Testing second-order perturbation theory for a quadratic-plus-sextic potential in three dimensions

(a) A particle in three dimensions has H = −∇² + V with V = r⁶/20 + r² (ħ²/2m = 1). E₀ is its lowest energy. Let C be the energy through second order in P = r⁶/20. First order is too high and the second-order term is negative, which suggests E₀ ≥ C. Prove or refute this.
(b) E₀ is its lowest energy with angular momentum ℓ = 1. The rest is as in (a).

Bounds are rounded outwards (lower ones down, upper ones up), and in the proof C is rounded towards E₀. Gaps and percentages come from the rounded numbers as printed.

(a) The ground state has no node, so work among radial states. Here ∇²ψ = ψ″ + 2ψ′/r, with weight r².

Without P the state is φ = e^(−r²/2), at energy 3. Averaging over the normalized φ², ⟨rⁿ⁺²⟩/⟨rⁿ⟩ = (n + 3)/2, so ⟨r²⟩ = 3/2, ⟨r⁴⟩ = 15/4, ⟨r⁶⟩ = 105/8, ⟨r⁸⟩ = 945/16, ⟨r¹⁰⟩ = 10395/32 and ⟨r¹²⟩ = 135135/64. Then the first order is ⟨r⁶/20⟩ = 21/32. The correction gφ solves −∇²g + 2rg′ = 21/32 − r⁶/20, and matching powers gives g = −r⁶/240 − 7r⁴/320 − 7r²/64. The second order is
  ⟨g(P − 21/32)⟩ = ⟨−r¹²/4800 − 7r¹⁰/6400 − 7r⁸/1280 + 7r⁶/2560 + 147r⁴/10240 + 147r²/2048⟩ = −9009/20480 − 14553/40960 − 1323/4096 + 147/4096 + 441/8192 + 441/4096 = −9429/10240
so C = 3 + 21/32 − 9429/10240 = 28011/10240 < 2.736.

For real W(r), integrating ‖ψ′ + Wψ‖² by parts gives H = A†A + U, with A = d/dr + W and U = V + div W − W², where div W = W′ + 2W/r (it is enough to treat ψ that vanish near r = 0). As A†A ≥ 0, E₀ ≥ inf U, and a number lies under U if the difference can be written with no negative term. With W = ar, U = r⁶/20 + (1 − a²)r² + 3a, and inf U is largest near a = 1.13. For W = 5r/4,
  div W = 15/4 and W² = 25r²/16
  U = r⁶/20 − 9r²/16 + 15/4
  U − 3 = r⁶/20 − 9r²/16 + 3/4 = (r² − 2)²(r²/20 + 119/640) + (9/640)(r² − 2/3)² ≥ 0
so E₀ ≥ 3. That exceeds C, so the claim is true here.

Upper bound. The mean energy of any trial state is at least E₀. The state ψ = e^(−ar²/2) has ⟨rⁿ⁺²⟩/⟨rⁿ⟩ = (n + 3)/(2a), and kinetic energy 3a/2. So ⟨H⟩ = 3a/2 + 21/(32a³) + 3/(2a), which has a minimum near a = 1.32, and a = 4/3 gives E₀ ≤ 2 + 567/2048 + 9/8 = 6967/2048 < 3.402.

A more flexible state does better. Take ψ = (1 + 3r²/8)φ with φ = e^(−7r²/8), so that ψ′/φ = −21r³/32 − r. Averaging over the normalized φ², ⟨rⁿ⁺²⟩/⟨rⁿ⟩ = 2(n + 3)/7, so ⟨r²⟩ = 6/7, ⟨r⁴⟩ = 60/49, ⟨r⁶⟩ = 120/49, ⟨r⁸⟩ = 2160/343 and ⟨r¹⁰⟩ = 47520/2401. Then
  norm = ⟨9r⁴/64 + 3r²/4 + 1⟩ = 135/784 + 9/14 + 1 = 1423/784
  kinetic = ⟨441r⁶/1024 + 21r⁴/16 + r²⟩ = 135/128 + 45/28 + 6/7 = 3153/896
  potential = ⟨9r¹⁰/1280 + 3r⁸/80 + 61r⁶/320 + 3r⁴/4 + r²⟩ = 2673/19208 + 81/343 + 183/392 + 45/49 + 6/7 = 6285/2401
and E₀ ≤ (3153/896 + 6285/2401)/(1423/784) < 3.381.

So 3.000 ≤ E₀ ≤ 3.381, a gap of 11% of the zero-point energy. Numerically (uncertified) E₀ ≈ 3.3769. On the same scale the lower bound misses it by 11%, and the upper bounds 3.402 and 3.381 by 0.74% and 0.12%. C ≈ 2.7354 lies below the numerical E₀ by 19% of that scale.

(b) Writing ψ = rYf(r), with Y a spherical harmonic, makes f a radial function in 5 dimensions, with ∇²f = f″ + 4f′/r and weight r⁴.

Without P the state is φ = e^(−r²/2), at energy 5. Averaging over the normalized φ², ⟨rⁿ⁺²⟩/⟨rⁿ⟩ = (n + 5)/2, so ⟨r²⟩ = 5/2, ⟨r⁴⟩ = 35/4, ⟨r⁶⟩ = 315/8, ⟨r⁸⟩ = 3465/16, ⟨r¹⁰⟩ = 45045/32 and ⟨r¹²⟩ = 675675/64. Then the first order is ⟨r⁶/20⟩ = 63/32. The correction gφ solves −∇²g + 2rg′ = 63/32 − r⁶/20, and matching powers gives g = −r⁶/240 − 9r⁴/320 − 63r²/320. The second order is
  ⟨g(P − 63/32)⟩ = ⟨−r¹²/4800 − 9r¹⁰/6400 − 63r⁸/6400 + 21r⁶/2560 + 567r⁴/10240 + 3969r²/10240⟩ = −9009/4096 − 81081/40960 − 43659/20480 + 1323/4096 + 3969/8192 + 3969/4096 = −46431/10240
so C = 5 + 63/32 − 46431/10240 = 24929/10240 < 2.435.

For real W(r), integrating ‖f′ + Wf‖² by parts gives H = A†A + U, with A = d/dr + W and U = V + div W − W², where div W = W′ + 4W/r (it is enough to treat f that vanish near r = 0). With W = ar, U = r⁶/20 + (1 − a²)r² + 5a, and inf U is largest near a = 1.26. For W = 4r/3,
  div W = 20/3 and W² = 16r²/9
  U = r⁶/20 − 7r²/9 + 20/3
  U − 27/5 = r⁶/20 − 7r²/9 + 19/15 = (1/20)r²(r² − 2)² + (1/5)(r² − 22/9)² + 29/405 ≥ 0
so E₀ ≥ 27/5 = 5.4. That exceeds C, so the claim is true here.

Upper bound. The state f = e^(−ar²/2) has ⟨rⁿ⁺²⟩/⟨rⁿ⟩ = (n + 5)/(2a), and kinetic energy 5a/2. So ⟨H⟩ = 5a/2 + 63/(32a³) + 5/(2a), which has a minimum near a = 1.45, and a = 3/2 gives E₀ ≤ 15/4 + 7/12 + 5/3 = 6.

A more flexible state does better. Take f = (1 + 2r²/3)φ with φ = e^(−r²), so that f′/φ = −4r³/3 − 2r/3. Averaging over the normalized φ², ⟨rⁿ⁺²⟩/⟨rⁿ⟩ = (n + 5)/4, so ⟨r²⟩ = 5/4, ⟨r⁴⟩ = 35/16, ⟨r⁶⟩ = 315/64, ⟨r⁸⟩ = 3465/256 and ⟨r¹⁰⟩ = 45045/1024. Then
  norm = ⟨4r⁴/9 + 4r²/3 + 1⟩ = 35/36 + 5/3 + 1 = 131/36
  kinetic = ⟨16r⁶/9 + 16r⁴/9 + 4r²/9⟩ = 35/4 + 35/9 + 5/9 = 475/36
  potential = ⟨r¹⁰/45 + r⁸/15 + 89r⁶/180 + 4r⁴/3 + r²⟩ = 1001/1024 + 231/256 + 623/256 + 35/12 + 5/4 = 26051/3072
and E₀ ≤ (475/36 + 26051/3072)/(131/36) < 5.957.

So 5.400 ≤ E₀ ≤ 5.957, a gap of 9.4% of the height above the bottom of the well. Numerically (uncertified) E₀ ≈ 5.9455. On the same scale the lower bound misses it by 9.2%, and the upper bounds 6.000 and 5.957 by 0.92% and 0.19%. C ≈ 2.4345 lies below the numerical E₀ by 59% of that scale.